A ladder of bounds on the lowest ¹Σ⁺, ³Σ⁺ and ³Π levels of NLi⁸⁺ at R = 1.25 bohr

Two electrons move in the continuum around fixed nuclei: N and Li are a distance R apart, where R = 1.25. In atomic units Ĥ = h₁ + h₂ + 1/r₁₂, with h = −∇²/2 − 7/r_N − 3/r_Li. Energies omit the nuclear repulsion, 21/1.25 = 16.8. The point group is C∞v, of whose rotations about the z axis only multiples of 45° are used to sort the states. In each of the sectors ¹Σ⁺ (totally symmetric), ³Σ⁺ and ³Π (transforming like x), the levels are E₀ ≤ E₁ ≤ …, with each multiplet counted once. Enclose E₀.

Bounds are rounded outwards (lower ones and ρ down, upper ones up). Percentage gaps come from the printed numbers.

The simplest bound unites the centres. With the hydrogen-like g_A = −∇²/2 − 10/r_A, h = (7/10)g_N + (3/10)g_Li, so dropping the repulsion and filling each g's shells gives at least −100 for singlets (1s²) and −62.5 for triplets (1s 2s). The states of h below −3.24 are counted by the eigenvalues above 1 of its Birman–Schwinger kernel. Expanding that in 1300 Sturmians, with a bound on the rest, shows that eigenvalue number 19 is at most 0.972, so there are only 18: 8×σ + 4×π + δ. Gaussian orbitals |i⟩ approximate those, and 3×π + 6×σ + δ more allow for correlation. Bounds on their residuals prove h ≥ Σ eᵢ|i⟩⟨i| − 3.24(1 − P), where P projects on all 32. These are the main ones used below, with their radius about the centre of charge, their mean inverse distance from each kind of centre (which shows where they sit) and their e:

orbital | √⟨r²⟩ | ⟨1/r_N⟩ | ⟨1/r_Li⟩ | e
1σ | 0.446 | 7.00 | 0.80 | −26.929
2σ | 0.825 | 1.18 | 2.50 | −10.680
1π | 0.814 | 1.77 | 0.80 | −8.421
3σ | 1.06 | 1.81 | 0.60 | −7.901
4σ | 0.88 | 1.54 | 1.94 | −7.818
2π | 1.2 | 0.92 | 1.06 | −5.371
5σ | 1.6 | 0.77 | 0.89 | −4.862
3π | 1.8 | 0.85 | 0.53 | −4.209
4π | 1.8 | 0.68 | 0.73 | −3.337

¹Σ⁺ has 14·15/2 (σ⊗σ) + 7·8/2 (π⊗π) + 2·3/2 (δ⊗δ) = 136 configurations. ³Σ⁺ has 14·13/2 (σ⊗σ) + 7·6/2 (π⊗π) + 2·1/2 (δ⊗δ) = 113 configurations. ³Π has 14·7 (σ⊗π) + 7·2 (π⊗δ) = 112 configurations. Without repulsion a configuration has its bare energy, the sum of its e. A state with an electron outside P is only known to lie above −26.929 − 3.24 = −30.169, a ceiling on every bound from these orbitals. Bazley's projection restores part of the repulsion: by Cauchy–Schwarz, 1/r₁₂ is at least the operator that is (Q r₁₂ Q)⁻¹ on a set Q of configurations and 0 elsewhere, so that replacement lowers every level.

Alone in Q, a configuration is lifted by 1/⟨r₁₂⟩, which is less than its true ⟨1/r₁₂⟩, while the others stay at their bare energies. The lowest few are:

sector | configuration | bare | ⟨r₁₂⟩ | bare + 1/⟨r₁₂⟩ | ⟨1/r₁₂⟩
¹Σ⁺ | (1σ)² | −26.929 − 26.929 = −53.858 | 0.3124 | −50.66 | 4.38
¹Σ⁺ | 1σ 2σ | −26.929 − 10.680 = −37.609 | 1.067 | −36.67 | 1.18
¹Σ⁺ | 1σ 3σ | −26.929 − 7.901 = −34.830 | 0.7966 | −33.57 | 1.75
¹Σ⁺ | 1σ 4σ | −26.929 − 7.818 = −34.747 | 0.9813 | −33.73 | 1.54
³Σ⁺ | 1σ 2σ | −26.929 − 10.680 = −37.609 | 1.078 | −36.68 | 1.08
³Σ⁺ | 1σ 3σ | −26.929 − 7.901 = −34.830 | 0.8203 | −33.61 | 1.46
³Σ⁺ | 1σ 4σ | −26.929 − 7.818 = −34.747 | 1.005 | −33.75 | 1.30
³Σ⁺ | 1σ 5σ | −26.929 − 4.862 = −31.791 | 1.632 | −31.18 | 0.735
³Π | 1σ 1π | −26.929 − 8.421 = −35.350 | 0.7600 | −34.03 | 1.59
³Π | 1σ 2π | −26.929 − 5.371 = −32.300 | 1.346 | −31.56 | 0.896
³Π | 1σ 3π | −26.929 − 4.209 = −31.138 | 1.568 | −30.50 | 0.808
³Π | 1σ 4π | −26.929 − 3.337 = −30.266 | 1.798 | −29.71 | 0.674

With Q made of all configurations of the lowest orbitals (12 s in all), each sector's first two levels are bounded as follows:

orbitals | size of Q in ¹Σ⁺ | E₀ ≥ | E₁ ≥ | size of Q in ³Σ⁺ | E₀ ≥ | E₁ ≥ | size of Q in ³Π | E₀ ≥ | E₁ ≥
1 | 1 | −50.657 | −37.609 | 0 | −37.609 | −34.830 | 0 | −35.350 | −32.300
2 | 3 | −50.642 | −36.664 | 1 | −36.682 | −34.830 | 0 | −35.350 | −32.300
4 | 4 | −50.635 | −36.663 | 1 | −36.682 | −34.830 | 2 | −34.033 | −32.300
5 | 7 | −50.574 | −36.660 | 3 | −36.678 | −34.747 | 3 | −34.027 | −32.300
8 | 13 | −50.540 | −36.599 | 7 | −36.627 | −33.707 | 8 | −34.002 | −31.529
13 | 22 | −50.531 | −36.586 | 13 | −36.616 | −33.704 | 18 | −33.967 | −31.528
18 | 47 | −50.508 | −36.581 | 34 | −36.612 | −33.668 | 36 | −33.963 | −31.513
26 | 79 | −50.424 | −36.561 | 61 | −36.597 | −33.646 | 72 | −33.896 | −31.461
32 | 136 | −49.969 | −36.538 | 113 | −36.584 | −33.570 | 112 | −33.847 | −31.451

For a normalized ψ of K symmetrized correlated Gaussians, λ = ⟨Ĥ⟩ is an upper bound and r = (Ĥ − λ)ψ is the residual. If λ < ρ ≤ E₁, then (Ĥ − E₀)(Ĥ − ρ) ≥ 0, which gives Temple's E₀ ≥ λ − ‖r‖²/(ρ − λ). Even with half its kinetic energy, h is certified to stay above −56. So with T the electrons' kinetic energy and any s > 0, Ĥ + c ≥ (T + s)/2 for c = 112 + s/2. Dividing the product by Ĥ + c discounts the residual's short wavelengths, and gives the weighted bound E₀ ≥ λ − μ(ρ + c)/(ρ − λ) for a certified μ ≥ 2⟨r|(T + s)⁻¹|r⟩. Both norms are rounded up far enough to cover the rounding of λ.

¹Σ⁺ has ρ = −36.54, s = 20 and c = 122:

K | λ | ‖r‖² | μ | Temple's bound | weighted bound | seconds
2 | −48.557 | 1190 | 2.31 | −147.6 | −64.985 | 0.1
4 | −49.341 | 810 | 0.602 | −112.7 | −53.360 | 0.2
8 | −49.569 | 271 | 0.0548 | −70.4 | −49.929 | 0.4
16 | −49.5886 | 125 | 0.00516 | −59.17 | −49.6224 | 0.9
32 | −49.59070 | 44.5 | 0.000420 | −53.01 | −49.59346 | 2.0
64 | −49.590851 | 18.0 | 2.08×10⁻⁵ | −50.98 | −49.590988 | 4.9
128 | −49.5908583 | 11.4 | 2.25×10⁻⁶ | −50.465 | −49.5908731 | 13

In the last row ρ − λ = 13.0508583, so the weighted bound subtracts 2.25×10⁻⁶·85.46/13.0508583 ≤ 0.0000148.

³Σ⁺ has ρ = −33.57, s = 20 and c = 122:

K | λ | ‖r‖² | μ | Temple's bound | weighted bound | seconds
4 | −36.105 | 511 | 0.678 | −237.7 | −59.757 | 0.2
8 | −36.409 | 341 | 0.229 | −156.6 | −43.542 | 0.4
16 | −36.512 | 191 | 0.0599 | −101.5 | −38.313 | 0.9
32 | −36.542 | 81.7 | 0.00830 | −64.1 | −36.789 | 2.0
64 | −36.5460 | 31.0 | 0.000530 | −47.0 | −36.5618 | 4.8
128 | −36.54623 | 13.3 | 4.07×10⁻⁵ | −41.02 | −36.54744 | 13
256 | −36.546250 | 8.92 | 8.29×10⁻⁶ | −39.55 | −36.546497 | 44

In the last row ρ − λ = 2.976250, so the weighted bound subtracts 8.29×10⁻⁶·88.43/2.976250 ≤ 0.000247.

³Π has ρ = −31.46, s = 50 and c = 137 (its Gaussians also reach ³Φ, which Bazley's bound puts above −30.169):

K | λ | ‖r‖² | μ | Temple's bound | weighted bound | seconds
4 | −33.524 | 490 | 0.446 | −271.0 | −56.330 | 0.3
8 | −33.748 | 266 | 0.0742 | −150.1 | −37.171 | 0.6
16 | −33.795 | 118 | 0.0126 | −84.4 | −34.365 | 1.4
32 | −33.8025 | 51.8 | 0.00160 | −56.0 | −33.8746 | 3.1
64 | −33.8032 | 18.9 | 0.000335 | −41.87 | −33.8183 | 7.1
128 | −33.80341 | 15.2 | 6.79×10⁻⁵ | −40.29 | −33.80647 | 19
256 | −33.803440 | 12.2 | 2.19×10⁻⁵ | −39.01 | −33.804427 | 60

In the last row ρ − λ = 2.343440, so the weighted bound subtracts 2.19×10⁻⁵·105.54/2.343440 ≤ 0.000987.

Here are the lower bounds together. In brackets is each one's gap to the best upper bound, relative to the ionization energy (the ion's ground energy, from a separate trial function, less this level's upper bound: −26.903 + 49.590 = 22.687 for ¹Σ⁺, −26.903 + 36.546 = 9.643 for ³Σ⁺, −26.903 + 33.803 = 6.900 for ³Π).

method | ¹Σ⁺ | ³Σ⁺ | ³Π
united centres | −100 (222%) | −62.5 (269%) | −62.5 (416%)
bare | −53.858 (19%) | −37.609 (11%) | −35.350 (22%)
Bazley, one configuration | −50.657 (4.7%) | −36.682 (1.4%) | −34.035 (3.4%)
Bazley, 32 orbitals | −49.969 (1.7%) | −36.584 (0.39%) | −33.847 (0.63%)
Temple | −50.465 (3.9%) | −39.55 (31%) | −39.01 (75%)
weighted | −49.5908731 (0.000065%) | −36.546497 (0.0026%) | −33.804427 (0.014%)
E₀ ∈ | [−49.5908731, −49.5908583] | [−36.546497, −36.546250] | [−33.804427, −33.803440]

³Σ⁺ − ¹Σ⁺ is in [13.0443613, 13.0446231], and the first row whose bound on ³Σ⁺ proves that order is "bare". ³Π − ¹Σ⁺ is in [15.7864313, 15.7874331], and the first row whose bound on ³Π proves that order is "bare". Adding 16.8 for the centres puts ¹Σ⁺ above −32.791, at least 11.931 above separated ground-state N⁵⁺ + Li³⁺ (at most −(7 − 5/16)² ≤ −44.722, by a screened 1s² trial function). Adding 16.8 for the centres puts ³Σ⁺ above −19.747, at least 9.253 above separated ground-state N⁶⁺ + Li²⁺ (−49/2 − 9/2 = −29). The lowest triplet is ³Σ⁺, as the same methods give ³Π ≥ −33.804427, ³Δ ≥ −30.693 and at least −30.169 in every other sector. The last trial functions have these means, which are not bounds (Σ runs over the electrons, and equivalent centres are averaged):

state | kinetic energy | r₁₂ | 1/r₁₂ | Σ1/r_N | Σ1/r_Li
¹Σ⁺ | 44.751 | 0.335 | 4.061 | 13.369 | 1.606
³Σ⁺ | 29.307 | 1.15 | 0.985 | 8.043 | 3.512
³Π | 29.377 | 0.841 | 1.444 | 8.542 | 1.610